A ground-state bootstrap for the chain of Heisenberg dimers with Ising links in a field

Each cell n ∈ ℤ has two spins ½, with Pauli matrices (Xₙ, Yₙ, Zₙ) and (X′ₙ, Y′ₙ, Z′ₙ), and

H = Σₙ [XₙX′ₙ + YₙY′ₙ + ZₙZ′ₙ + X′ₙXₙ₊₁ − Zₙ − Z′ₙ].

Without a trial state, bound ⟨ZₙZ′ₙ⟩ and the energy per cell, e, in every translation-invariant ground state.

Bounds are rounded outwards (lower ones down, upper ones up). Widths and percentages come from the printed bounds.

A ground state is stationary and no local operator A can lower its energy, so ⟨[H, A]⟩ = 0 and ⟨A†[H, A]⟩ ≥ 0. For example,

[H, Xₙ] = 2i(−Yₙ + YₙZ′ₙ − ZₙY′ₙ),
[H, Zₙ] = 2i(−X′ₙ₋₁Yₙ + XₙY′ₙ − YₙX′ₙ),
[H, X′ₙ] = 2i(−Y′ₙ − YₙZ′ₙ + ZₙY′ₙ),
[H, Z′ₙ] = 2i(−XₙY′ₙ + YₙX′ₙ − Y′ₙXₙ₊₁).

A semidefinite program over locally translation-invariant density matrices on four spins (ordered 1, 1′, 2, …) gives only ⟨ZₙZ′ₙ⟩ ≤ 1. Each line adds one equation, or the real part of one inequality, rescaled and with its strings translated to the origin. It was picked for its gain and brevity, from up to 12 violated ones tried at that step. Its value at the previous optimum and the program's new bound follow.
- A = 2X₁ + 2iY₁ − X₁Z′₁: ⟨13Z₁ + 12Z′₁ − 5X₁X′₁ − 13Z₁Z′₁ − 5X′₁X₂⟩ ≥ 12 (was −13.00), and still ⟨ZₙZ′ₙ⟩ ≤ 1.
- A = 2X₁ − 2X′₁ − Z₁X′₁: ⟨2Z₁ − Z′₁ + X₁X′₁ − 14Y₁Y′₁ − 13Z₁Z′₁ − X′₁X₂ − 2X′₁Z₂X′₂⟩ ≥ 0 (was −14.94), and now ⟨ZₙZ′ₙ⟩ ≤ 0.585.
- A = X₁ + 2iY′₁ + 2X₁Z′₁: ⟨Z₁ − 2Z′₁ + 10X₁X′₁ − 5Y₁Y′₁ + 5Z₁Z′₁ + 8X′₁X₂ + 8X₁X₂ + 2X₁Z′₁X₂⟩ ≤ −8 (was 4.30), and now ⟨ZₙZ′ₙ⟩ ≤ 0.256.
- A = 2X′₁ + 2iY₁Z′₁ + Z₁X′₁: ⟨2Z₁ − Z′₁ + 5X₁X′₁ − 10Y₁Y′₁ − 5Z₁Z′₁ − 9X′₁X₂ + 2X₁Z′₁X₂⟩ ≥ 8 (was −0.73), and now ⟨ZₙZ′ₙ⟩ ≤ 0.122.

Starting afresh from e ≤ 3.169:
- A = 2X′₁Y₂ + iY′₁Y₂: ⟨9Z₁ + 5Z′₁ − 6X₁X′₁ − 4Y₁Y′₁ − 10Z₁Z′₁ − 4X′₁X₂ − 4Z′₁Z₂ + 4Z′₁X₂X′₂ + 4Z′₁Z₂Z′₂⟩ ≥ 4 (was −31.54), and now e ≤ 1.166.
- A = 2Z′₁ + X₁X′₁ + 2iX₁Y′₁: ⟨3Z₁ + 7Z′₁ − 10X₁X′₁ − 6Y₁Y′₁ + 4Z₁Z′₁ − 8X′₁X₂ − 8X₁X₂ + 2X₁Z′₁X₂⟩ ≥ 12 (was −21.08), and now e ≤ −0.267.
- A = X′₁ + iY₁Z′₁ − iZ₁Y′₁: ⟨3Z₁ + 2Z′₁ + 4X₁X′₁ − 5Y₁Y′₁ − 5Z₁Z′₁ − 4X′₁X₂ + 2X₁X₂ + 2X′₁X′₂⟩ ≥ 4 (was −5.21), and now e ≤ −0.538.
The short conditions tried left ⟨ZₙZ′ₙ⟩ ≥ −1 almost or wholly unchanged.

The state may be averaged over complex conjugation and over the Pauli strings that commute with H, which settles many equations. With the remaining ones that fit the window (for single strings A within it), and the inequalities of all A on k adjacent spins, the bounds are as follows. Widths are those of e, relative to the estimate |e| ≈ 3.15053 from the trial state below.

spins | k | equations | ⟨ZₙZ′ₙ⟩ | e | width / |e| | time
3 | 1 | 1 | −1 to 1 | −3.302 to −0.999 | 73% | 0.08 s
4 | 2 | 12 | −1 to −0.722 | −3.268 to −2.999 | 8.5% | 0.2 s
5 | 3 | 32 | −0.951 to −0.821 | −3.1871 to −3.105 | 2.6% | 1 s
6 | 3 | 240 | −0.951 to −0.835 | −3.1871 to −3.105 | 2.6% | 19 s

A matrix-product state of bond dimension 32 has ⟨ZₙZ′ₙ⟩ = −0.8869 and proves e ≤ −3.15053. On five spins:

conditions | ⟨ZₙZ′ₙ⟩
equations only | −0.951 to 0.933
equations, k = 1 | −0.951 to 0.558
equations, k = 2 | −0.951 to −0.802
equations, k = 3 | −0.951 to −0.821
e ≤ −3.15053 only | −0.955 to −0.682
equations, k = 3, e ≤ −3.15053 | −0.905 to −0.821

The interval from commutators, of width 0.130, is 2.1 times narrower than the one from the trial energy, of width 0.273. On five spins positivity alone gives e ≥ −3.1886, and commutators raise that to −3.1871, closing about 4% of its gap to −3.15053. Without a trial state, the best bounds are −0.951 ≤ ⟨ZₙZ′ₙ⟩ ≤ −0.835 and −3.1871 ≤ e ≤ −3.105. They come from the first table's row for six spins. The programs' certificates are not printed.